The critical coupling of a confined well on the half-line

(a) A particle on the half-line is kept in 0 < x < 1, with ψ(0) = 0 and ∂ψ/∂n = −ψ at x = 1. It has H = p² − λv, with ħ = 1 and v = 1 − x². Enclose the coupling λ₁ above which it has a negative level.
(b) As in (a), with v = 1 − x³.
(c) As in (a), with v = 1 − x⁴.

Bounds are rounded outwards (lower ones down, upper ones up), and β is rounded up. Gaps and percentages come from the rounded numbers as printed.

(a) Writing ψ = xf(x) makes f a radial function in 3 dimensions, with ∇²f = f″ + 2f′/x and weight x². The wall sets f′(1) = −2f(1). Let G invert f ↦ −∇²f; here Gxⁿ = ((n + 4)/2 − xⁿ⁺²)/((n + 2)(n + 3)). Then 1/λ₁ is the top eigenvalue of the positive Birman–Schwinger operator K = Gv. The trace of K is (Gv)(0) = 1/3 − 3/20 = 11/60, so λ₁ ≥ 60/11 > 5.454.

For f > 0 and g = Kf, −∇²g = vf, so Barta's inequality and the Rayleigh quotient of g give inf f/g ≤ λ₁ ≤ ∫vfg/∫vg². Integrals use ∫xⁿ = 1/(n + 3) with the weight.

With f = 1, vf = 1 − x² and g = (1/60)h, where h = 11 − 10x² + 3x⁴.
  (11 − 10x² + 3x⁴)(f/g − 27/5) = 3/5 + 54x² − 81x⁴/5 = x²(54 − 81x²/5) + 3/5 ≥ 0
  ∫vfh = 11/3 − 21/5 + 13/7 − 1/3 = 104/105
  ∫vh² = 121/3 − 341/5 + 386/7 − 226/9 + 69/11 − 9/13 = 348896/45045
So λ₁ ≥ 27/5 = 5.4 and λ₁ ≤ 60·(104/105)/(348896/45045) = 83655/10903 < 7.673.

By the trace, K's other eigenvalues are at most 11/60 − 10903/83655 ≤ 0.054 = β. This f has ∫vf² = 1/3 − 1/5 = 2/15, and Temple's inequality for K gives λ₁ ≥ (∫vfg − β∫vf²)/(∫vg² − β∫vfg) = (26/1575 − 0.054·(2/15))/(21806/10135125 − 0.054·(26/1575)) > 7.386.

So 7.386 ≤ λ₁ ≤ 7.673, a gap of 3.8% of λ₁ itself. Numerically (uncertified) λ₁ ≈ 7.6057. On the same scale the lower bounds 5.454, 5.400 and 7.386 miss it by 28%, 29% and 2.9%, and the upper by 0.88%.

(b) The trace of K is (Gv)(0) = 1/3 − 7/60 = 13/60, so λ₁ ≥ 60/13 > 4.615.

With f = 1, vf = 1 − x³ and g = (1/60)h, where h = 13 − 10x² + 2x⁵.
  (13 − 10x² + 2x⁵)(f/g − 23/5) = 1/5 + 46x² − 46x⁵/5 = x³(1 − x)(46/5 + 46x/5) + x²(46 − 46x/5) + 1/5 ≥ 0
  ∫vfh = 13/3 − 2 − 13/6 + 3/2 − 2/11 = 49/33
  ∫vh² = 169/3 − 52 − 169/6 + 100/7 + 39 − 14 − 52/11 + 44/13 − 1/4 = 166483/12012
So λ₁ ≥ 23/5 = 4.6 and λ₁ ≤ 60·(49/33)/(166483/12012) < 6.429.

By the trace, K's other eigenvalues are at most 13/60 − 166483/1070160 ≤ 0.062 = β. This f has ∫vf² = 1/3 − 1/6 = 1/6, and Temple's inequality for K gives λ₁ ≥ (∫vfg − β∫vf²)/(∫vg² − β∫vfg) = (49/1980 − 0.062·(1/6))/(166483/43243200 − 0.062·(49/1980)) > 6.224.

So 6.224 ≤ λ₁ ≤ 6.429, a gap of 3.2% of λ₁ itself. Numerically (uncertified) λ₁ ≈ 6.3785. On the same scale the lower bounds 4.615, 4.600 and 6.224 miss it by 28%, 28% and 2.4%, and the upper by 0.79%.

(c) The trace of K is (Gv)(0) = 1/3 − 2/21 = 5/21, so λ₁ ≥ 21/5 = 4.2.

With f = 1, vf = 1 − x⁴ and g = (1/42)h, where h = 10 − 7x² + x⁶.
  (10 − 7x² + x⁶)(f/g − 21/5) = 147x²/5 − 21x⁶/5 = x²(1 − x²)(21/5 + 21x²/5) + 126x²/5 ≥ 0
  ∫vfh = 10/3 − 7/5 − 10/7 + 8/9 − 1/13 = 5392/4095
  ∫vh² = 100/3 − 28 − 51/7 + 160/9 − 63/11 − 20/13 + 1 − 1/19 = 1627328/171171
So λ₁ ≥ 21/5 = 4.2 and λ₁ ≤ 42·(5392/4095)/(1627328/171171) < 5.818.

By the trace, K's other eigenvalues are at most 5/21 − 254270/1479093 ≤ 0.067 = β. This f has ∫vf² = 1/3 − 1/7 = 4/21, and Temple's inequality for K gives λ₁ ≥ (∫vfg − β∫vf²)/(∫vg² − β∫vfg) = (2696/85995 − 0.067·(4/21))/(406832/75486411 − 0.067·(2696/85995)) > 5.651.

So 5.651 ≤ λ₁ ≤ 5.818, a gap of 2.9% of λ₁ itself. Numerically (uncertified) λ₁ ≈ 5.7757. On the same scale the lower bounds 4.200, 4.200 and 5.651 miss it by 27%, 27% and 2.2%, and the upper by 0.73%.